Temple's inequality for the spin-1 XXZ model on a square with a triangular roof

The bonds ⟨ij⟩ are 1–2, 1–4, 1–5, 2–3, 2–5, 3–4. H = Σ J [Δ SᵢᶻSⱼᶻ − SᵢˣSⱼˣ − SᵢʸSⱼʸ], in the sector whose total Sᶻ is N below its maximum. Enclose the lowest eigenvalue E₀ for
  (a) N = 2; J = 2 on 3–4, 6 on 1–5, 2–5 and 4 elsewhere; Δ = 1
  (b) N = 2; J = 2; Δ = 1/2

Bounds on energies and overlaps are rounded outwards (lower ones down, upper ones up). Percentages come from the rounded numbers as printed.

(a) Label each site by its number m of steps down from Sᶻ = 1, and write each coefficient as ψ times the root of the product of the binomial coefficients C(2, m). No off-diagonal element is positive, so by Perron–Frobenius some ground state is nonnegative and has every symmetry. Up to the site permutation (1 2)(3 4), the amplitudes (with their weights) are ψ₁ on 20000 (2), ψ₂ on 11000 (4), ψ₃ on 10100 (8), ψ₄ on 10010 (8), ψ₅ on 10001 (8), ψ₆ on 00200 (2), ψ₇ on 00110 (4), ψ₈ on 00101 (8), ψ₉ on 00002 (1). The weight w counts the configurations that share an amplitude, times that product. H is symmetric for the squared norm Σ wψ², and ⟨H⟩ = Σ wψ(Hψ)/Σ wψ². On the amplitudes, H acts as
  (Hψ)₁ = −2ψ₁ − 8ψ₂ − 8ψ₄ − 12ψ₅
  (Hψ)₂ = −4ψ₁ + 2ψ₂ − 8ψ₃ − 12ψ₅
  (Hψ)₃ = −4ψ₂ + 6ψ₃ − 6ψ₄ − 4ψ₇ − 6ψ₈
  (Hψ)₄ = −2ψ₁ − 6ψ₃ + 10ψ₄ − 2ψ₆ − 6ψ₈
  (Hψ)₅ = −3ψ₁ − 6ψ₂ + 2ψ₅ − 4ψ₈ − 3ψ₉
  (Hψ)₆ = −8ψ₄ + 14ψ₆ − 4ψ₇
  (Hψ)₇ = −8ψ₃ − 2ψ₆ + 16ψ₇
  (Hψ)₈ = −6ψ₃ − 6ψ₄ − 4ψ₅ + 6ψ₈
  (Hψ)₉ = −24ψ₅ + 2ψ₉

Delete row and column 5. What is left maps (5, 4, 3, 2, 1, 1, 2, 1) to (−58, −36, −26, −22, −6, −10, −18, 2), so none of its levels is below the smallest entry-by-entry ratio of the second vector to the first (Barta). By interlacing, the second level of these equations is at least β = −58/5. Then ⟨(H − E₀)(H − β)⟩ ≥ 0 gives E₀ ≥ ⟨H⟩ − σ²/(β − ⟨H⟩), for a state of variance σ² with ⟨H⟩ < β (Temple), while E₀ ≤ ⟨H⟩.

ψ = (4, 3, 1, 1, 2, 0, 0, 1, 3) has Hψ = (−64, −42, −18, −10, −39, −8, −8, −14, −42), and
  ⟨ψ|ψ⟩ = 32 + 36 + 8 + 8 + 32 + 8 + 9 = 133
  ⟨ψ|Hψ⟩ = −512 − 504 − 144 − 80 − 624 − 112 − 126 = −2102
  ⟨Hψ|Hψ⟩ = 8192 + 7056 + 2592 + 800 + 12168 + 128 + 256 + 1568 + 1764 = 34524
So ⟨H⟩ = −2102/133 ≤ −15.8045 and σ² = 34524/133 − (2102/133)² ≈ 9.7964. In terms of the three sums, Temple's bound is (β⟨ψ|Hψ⟩ − ⟨Hψ|Hψ⟩)/(β⟨ψ|ψ⟩ − ⟨ψ|Hψ⟩), so E₀ ≥ [−(58/5)·(−2102) − 34524]/[−(58/5)·133 + 2102] ≥ −18.1345.

ψ = (16, 11, 4, 3, 9, 1, 1, 4, 12) has Hψ = (−252, −182, −66, −52, −148, −14, −18, −54, −192), and
  ⟨ψ|ψ⟩ = 512 + 484 + 128 + 72 + 648 + 2 + 4 + 128 + 144 = 2122
  ⟨ψ|Hψ⟩ = −8064 − 8008 − 2112 − 1248 − 10656 − 28 − 72 − 1728 − 2304 = −34220
  ⟨Hψ|Hψ⟩ = 127008 + 132496 + 34848 + 21632 + 175232 + 392 + 1296 + 23328 + 36864 = 553096
So ⟨H⟩ = −34220/2122 ≤ −16.1262 and σ² = 553096/2122 − (34220/2122)² ≈ 0.5910. Then E₀ ≥ [−(58/5)·(−34220) − 553096]/[−(58/5)·2122 + 34220] ≥ −16.2569. This state's squared overlap with the ground state is at least (β − ⟨H⟩)/(β − E₀) (Eckart), and so by the lower bound at least 0.971.

Hence −16.2569 ≤ E₀ ≤ −16.1262, a gap of 0.93% of the trial energy's depth below the best unsymmetrized configuration (at −2). Numerically (uncertified) E₀ ≈ −16.1494, so the lower bound has 82% of the slack.

(b) Now
  (Hψ)₁ = −4ψ₂ − 4ψ₄ − 4ψ₅
  (Hψ)₂ = −2ψ₁ + ψ₂ − 4ψ₃ − 4ψ₅
  (Hψ)₃ = −2ψ₂ + ψ₃ − 4ψ₄ − 2ψ₇ − 2ψ₈
  (Hψ)₄ = −ψ₁ − 4ψ₃ + 2ψ₄ − ψ₆ − 2ψ₈
  (Hψ)₅ = −ψ₁ − 2ψ₂ − 2ψ₈ − ψ₉
  (Hψ)₆ = −4ψ₄ + 2ψ₆ − 4ψ₇
  (Hψ)₇ = −4ψ₃ − 2ψ₆ + 3ψ₇
  (Hψ)₈ = −2ψ₃ − 2ψ₄ − 2ψ₅
  (Hψ)₉ = −8ψ₅ + 2ψ₉

Delete row and column 2. What is left maps (4, 3, 3, 2, 3, 2, 3, 2) to (−20, −19, −19, −12, −14, −12, −16, −12), so β = −19/3.

ψ = (4, 3, 2, 2, 2, 1, 1, 2, 2) has Hψ = (−28, −21, −18, −13, −16, −10, −7, −12, −12), and
  ⟨ψ|ψ⟩ = 32 + 36 + 32 + 32 + 32 + 2 + 4 + 32 + 4 = 206
  ⟨ψ|Hψ⟩ = −224 − 252 − 288 − 208 − 256 − 20 − 28 − 192 − 24 = −1492
  ⟨Hψ|Hψ⟩ = 1568 + 1764 + 2592 + 1352 + 2048 + 200 + 196 + 1152 + 144 = 11016
So ⟨H⟩ = −1492/206 = −746/103 ≤ −7.2427 and σ² = 11016/206 − (1492/206)² ≈ 1.0188. Then E₀ ≥ [−(19/3)·(−1492) − 11016]/[−(19/3)·206 + 1492] = −2350/281 ≥ −8.3630.

ψ = (16, 13, 10, 8, 9, 6, 5, 7, 7) has Hψ = (−120, −95, −72, −60, −63, −40, −37, −54, −58), and
  ⟨ψ|ψ⟩ = 512 + 676 + 800 + 512 + 648 + 72 + 100 + 392 + 49 = 3761
  ⟨ψ|Hψ⟩ = −3840 − 4940 − 5760 − 3840 − 4536 − 480 − 740 − 3024 − 406 = −27566
  ⟨Hψ|Hψ⟩ = 28800 + 36100 + 41472 + 28800 + 31752 + 3200 + 5476 + 23328 + 3364 = 202292
So ⟨H⟩ = −27566/3761 ≤ −7.3294 and σ² = 202292/3761 − (27566/3761)² ≈ 0.0662. Then E₀ ≥ [−(19/3)·(−27566) − 202292]/[−(19/3)·3761 + 27566] ≥ −7.3959. This state's squared overlap with the ground state is at least 0.937.

Hence −7.3959 ≤ E₀ ≤ −7.3294, a gap of 0.91% of the trial energy's depth below the best unsymmetrized configuration (at 0). Numerically E₀ ≈ −7.3356, so the lower bound has 91% of the slack.